Stretching zero-point energy of 1,3-dimethylenecyclobutane

Consider the 8 bonds to hydrogen of 1,3-dimethylenecyclobutane (SMILES C=C1CC(=C)C1), leaving out all other motion: 1, 2, 3 and 4 are C–H (1.094 Å, a = 1.92 Å⁻¹); 5, 6, 7 and 8 are C–H (1.105 Å, a = 1.96 Å⁻¹). With Δrᵢ a bond's extension and aᵢ its Morse parameter, let xᵢ = aᵢΔrᵢ ∈ ℝ, pᵢ = −i∂/∂xᵢ and yᵢ = 1 − exp(−xᵢ). Wilson's kinetic matrix and B3LYP/def2-SVP force constants, rounded and without couplings under 0.4%, give symmetric matrices g and f. In cm⁻¹, H = p·gp + y·fy, with

p·gp = 66.8(p₁² + p₂² + p₃² + p₄²) + 69.7(p₅² + p₆² + p₇² + p₈²) − 4.7(p₁p₂ + p₃p₄) − 3.3(p₅p₆ + p₇p₈),
y·fy = 38000(y₁² + y₂² + y₃² + y₄²) + 33600(y₅² + y₆² + y₇² + y₈²) + 620(y₅y₆ + y₇y₈).

Bound its lowest eigenvalue E. All claims are about this model, not about experiment.

Bounds, including any figure marked "at least", are rounded outwards (lower ones down, upper ones up); within lower bounds, ε and d·η/2 are rounded up, and the bonds' energies down. The percentages below come from the printed numbers.

Uncoupled, each bond would be a Morse oscillator with energy √(gᵢᵢfᵢᵢ) − gᵢᵢ/4, in all 4·1576.536 + 4·1512.908 = 12357.776. Since |2gᵢⱼpᵢpⱼ| ≤ ε(gᵢᵢpᵢ² + gⱼⱼpⱼ²) for ε = |gᵢⱼ|/√(gᵢᵢgⱼⱼ), and likewise for f, paying for the cross terms leaves the shares (0.964, 0.964, 0.964, 0.964, 0.976, 0.976, 0.976, 0.976) of the gᵢᵢ and (1, 1, 1, 1, 0.99, 0.99, 0.99, 0.99) of the fᵢᵢ. So E ≥ 4·1548.19 + 4·1487.27 = 12141.84, and with one quantum in bond 5 the next level is at least 15014.34.

Completing a square with any vector field F(x) gives p·gp ≥ div F − F·g⁻¹F. Take F = N(y − η) for a matrix N with diagonal d, so that div F = Σdᵢ(1 − yᵢ), and put η = f⁻¹d/2. What remains is a quadratic form, and

E ≥ tr N − d·η/2 whenever f − Nᵀg⁻¹N ⪰ 0.

For N = diag(1564.9, 1564.9, 1564.9, 1564.9, 1519, 1519, 1519, 1519) that matrix has the pivots 1290, 5.83, 1290, 5.83, 477, 6.28, 477, 6.28, and E ≥ 12335.6 − 132.49. The choice N = √(gf) makes the matrix vanish. Its trace is half the sum of the harmonic frequencies 3038.1, 3038.1, 3082.4, 3082.4, 3129.9, 3129.9, 3242.0, 3242.0, which before their rounding is at least 12492.461. It has d = (1592.99, 1592.99, 1592.99, 1592.99, 1530.13, 1530.13, 1530.13, 1530.13) and η = (0.0210, 0.0210, 0.0210, 0.0210, 0.0226, 0.0226, 0.0226, 0.0226), whose unrounded values give d·η/2 ≤ 135.824.

From above, take the product of exp(−bᵢ(1 − mᵢ)xᵢ + bᵢyᵢ), with b = (23.85, 23.85, 23.85, 23.85, 21.96, 21.96, 21.96, 21.96) and means ⟨y⟩ = m = (0.021, 0.021, 0.021, 0.021, 0.0226, 0.0226, 0.0226, 0.0226). Its energy is 6111.49 (kinetic) + 6110.62 (variances) + 136.31 (m·fm). Ritz's method multiplies it by polynomials in y. Each distance below is to the best opposite bound, 12356.651231 or 12356.651233, relative to the anharmonic correction 135.824.

method | bound | distance | time
N diagonal | ≥ 12203.11 | 113% | 40 ms
N on bonds that meet (16 entries) | ≥ 12356.637 | 0.010% | 30 ms
N full (64 entries) | ≥ 12356.637 | 0.010% | 10 ms
degree 0 (1 function) | ≤ 12358.5 | 1.4% | 50 ms
degree 2 (45 functions) | ≤ 12356.678 | 0.020% | 50 ms
degree 4 (495 functions) | ≤ 12356.651264 | 2.4×10⁻⁵% | 70 ms
degree 6 (3003 functions) | ≤ 12356.651233 | 1.5×10⁻⁶% | 200 ms

Temple's inequality, with the variance 0.002052 at degree 6 and the next level's bound 15014.34, gives E ≥ 12356.651231. That beats the full N. So 12356.651231 ≤ E ≤ 12356.651233 for 1,3-dimethylenecyclobutane, and the uncoupled value is too high by at least 1.1.

Forcing some entries of N to zero, and maximizing its trace again, shows what the 5 kinds of pair with the largest |NᵢⱼNⱼᵢ| are worth; the loss is the fall in the lower bound. Couplings are relative to the geometric mean of the diagonal, and the correlation of the y's is the Ritz state's.

pairs | bonds | in g | in f | correlation | loss
(1,2) (3,4) | C–H, C–H | −0.035 | 0 | −0.017 | 110
(5,6) (7,8) | C–H, C–H | −0.024 | 0.009 | −0.016 | 43
(1,3) (2,4) | C–H, C–H | 0 | 0 | −1×10⁻¹¹ | <0.3
(1,4) (2,3) | C–H, C–H | 0 | 0 | −1×10⁻¹¹ | <0.3
(1,5) (1,6) (2,7) (2,8) (3,7) (3,8) (4,5) (4,6) | C–H, C–H | 0 | 0 | −1×10⁻¹¹ | <0.3

For other masses, recalculate the full N, and the Ritz value at degree 6 with b and m adapted to the new g. A deuteron on bond 1 makes g₁₁ = 35.99 and 11940.279 ≤ E ≤ 11940.294. A deuteron on bond 5 makes g₅₅ = 37.6 and 11958.096 ≤ E ≤ 11958.110. In this model deuterium therefore prefers bond 1 (C–H), by at least 17 cm⁻¹.

Gaps and ratios use the printed bounds unless stated. Intermediate decimals and uncertified values are each rounded from full precision. The final lower bound is from Temple's inequality.